Barta bounds for the 5gδ level of NeH¹⁰⁺ at R = 1.2

An electron in ℝ³ has H = −½Δ − 10/r_A − 1/r_B in atomic units, with A and B fixed 1.2 apart. With ξ = (r_A+r_B)/1.2 and η = (r_B−r_A)/1.2, 5gδ is ρ²e^(2iφ)f(ξ)g(η), in cylindrical ρ and φ, where f has no node and g has 2 nodes. We enclose its energy E without any integral.

Bounds are rounded outwards (lower ones down, upper ones up). Gaps come from the printed bounds.

For E = −(25/18)p², 2r_Ar_B(H−E) acts on fg as the sum of
X = −(ξ²−1)∂² − 6ξ∂ + p²(ξ²−1) − 13.2ξ and Y = −(1−η²)∂² + 6η∂ + p²(1−η²) − 10.8η.
X's lowest eigenvalue α and Y's third β grow with p and cancel at 5gδ, so α + β ≥ 0 at some p proves E ≥ −(25/18)p². Barta's inequality, applied between the nodes, keeps them within the ranges of Xf/f and Yg/g for trial functions with the right numbers of nodes. These ratios have poles unless Xf and Yg vanish at the nodes.

From below, take p = 1.3248, t = (ξ−1)/(ξ+1) in [0,1), and f = (ξ+1)^(1.9819) e^(−1.3248ξ)h(t). Then Xf/f has the term (2.6496×4.9819 − 13.2)ξ ≥ 0.00004224, and the rest is −11.1969 − 7.8917t − [t(1−t)²h″ + (3 − 3.3354t − 4.9638t²)h′]/h. Put h = exp(∫v dt) with v = 0.8889. That makes the rest
−13.8636 − 5.7170t + 5.9926t² − 0.7901t³,
whose turning and end values are −13.8636 at t = 0, −15.3280 at 0.53 and −14.3782 at 1. Adding the ξ term's 0.00004224, α ≥ −15.328.
Put g = (η+0.1208)(η−0.5722)exp(∫v dη) with v = ℓ + (η+0.1208)(η−0.5722)(−0.0091 + 0.0014η), where ℓ ≈ 1.0812 + 0.0491η has the least degree that makes Yg vanish at −0.1208 and 0.5722. Then Yg/g = 1.7551 − 10.8η − 1.7551η² − (1−η²)(1.2233 + 0.0954η − 0.0140η² + 0.0020η³ + 0.0002η⁴ − (3×10⁻⁵)η⁵ + (2×10⁻⁶)η⁶) + 6η(1.0818 + 0.0531η − 0.0097η² + 0.0014η³) − (−14.8052 − 4.4066η − 0.1989η² + 0.0377η³ − 0.0056η⁴), the last bracket coming from differentiating the factor (η+0.1208)(η−0.5722). That is
15.3369 + 0.0020η − 0.0004η² − 0.0027η³ − 0.0003η⁴ + 0.0020η⁵ + 0.0002η⁶ − (3×10⁻⁵)η⁷ + (2×10⁻⁶)η⁸,
whose turning and end values are 15.3352 at η = −1, 15.3375 at 0.51, 15.3375 at 0.79 and 15.3377 at 1. So β ≥ 15.335, α + β ≥ 0.007, and E ≥ −(25/18)(1.3248)² ≥ −2.4377. Here and below, coefficients are shown rounded, but each step and value uses the exact ones.

From above, take p = 1.25, and f = (ξ+1)^(2.28) e^(−1.25ξ)h(t). Then Xf/f has the term (2.5×5.28 − 13.2)ξ = 0, and the rest is −12.54 − 9.758t − [t(1−t)²h″ + (3 − 2.44t − 5.56t²)h′]/h. Put h = exp(∫v dt) with v = 1.2. That makes the rest
−16.14 − 8.270t + 9.552t² − 1.44t³,
whose turning and end values are −16.140 at t = 0, −18.069 at 0.49 and −16.298 at 1. So α ≤ −16.14.
Put g = (η+0.12)(η−0.57)exp(∫v dη) with v ≈ 1.084 − 0.0005η, which makes Yg vanish at −0.12 and 0.57. Then Yg/g = 1.563 − 10.8η − 1.563η² − (1−η²)(1.174 − 0.001η + (2×10⁻⁷)η²) + 6η(1.084 − 0.0005η) − (−14.977 − 4.335η + 0.002η²)
= 15.365 + 0.040η − 0.393η² − 0.001η³ + (2×10⁻⁷)η⁴,
whose turning and end values are 14.933 at η = −1, 15.366 at 0.05 and 15.011 at 1. So β ≤ 15.37, α + β ≤ −0.77, and E ≤ −(25/18)(1.25)² ≤ −2.17.

At p = 1.3248, α's floor −15.328 becomes −19.09 without the coefficient 0.8889. At p = 1.3248, β's floor 15.335 becomes 13.15 with the node −0.1208 at −0.1708, 10.12 with the node −0.1208 at −0.0708, 8.05 with the node 0.5722 at 0.5222, 11.53 with the node 0.5722 at 0.6222, 15.25 without the coefficient −0.0091 and 15.323 without the coefficient 0.0014. Without (ξ+1)^(1.9819), Xf/f would fall like −5.2512ξ and give no bound.

Tuning p, the nodes and the polynomials in the two exponents, of the listed degrees in t and η, gives these bounds on E. It starts from a fit to the finite-difference results below. The slack is how far the floors lie under α and β at the true p.
degrees | lower | upper | gap/(−E) | slack under α, β | time
0, 2 | −2.83 | −1.75 | 44% | 4, 0.03 | 50 ms
0, 3 | −2.83 | −1.76 | 44% | 4, 0.003 | 60 ms
1, 4 | −2.44 | −2.27 | 7.0% | 0.06, 0.0001 | 70 ms
1, 5 | −2.44 | −2.27 | 7.0% | 0.06, 2×10⁻⁶ | 80 ms
2, 6 | −2.4319 | −2.4267 | 0.21% | 0.02, <10⁻⁶ | 90 ms
3, 8 | −2.43019 | −2.42923 | 0.040% | 0.0008, <10⁻⁶ | 90 ms
4, 10 | −2.430124 | −2.430059 | 0.0027% | 0.0002, <10⁻⁶ | 0.1 s

Finite differences, uncertified, give E ≈ −2.43010 and α = −β ≈ −15.33, with g vanishing at η ≈ −0.121 and 0.572.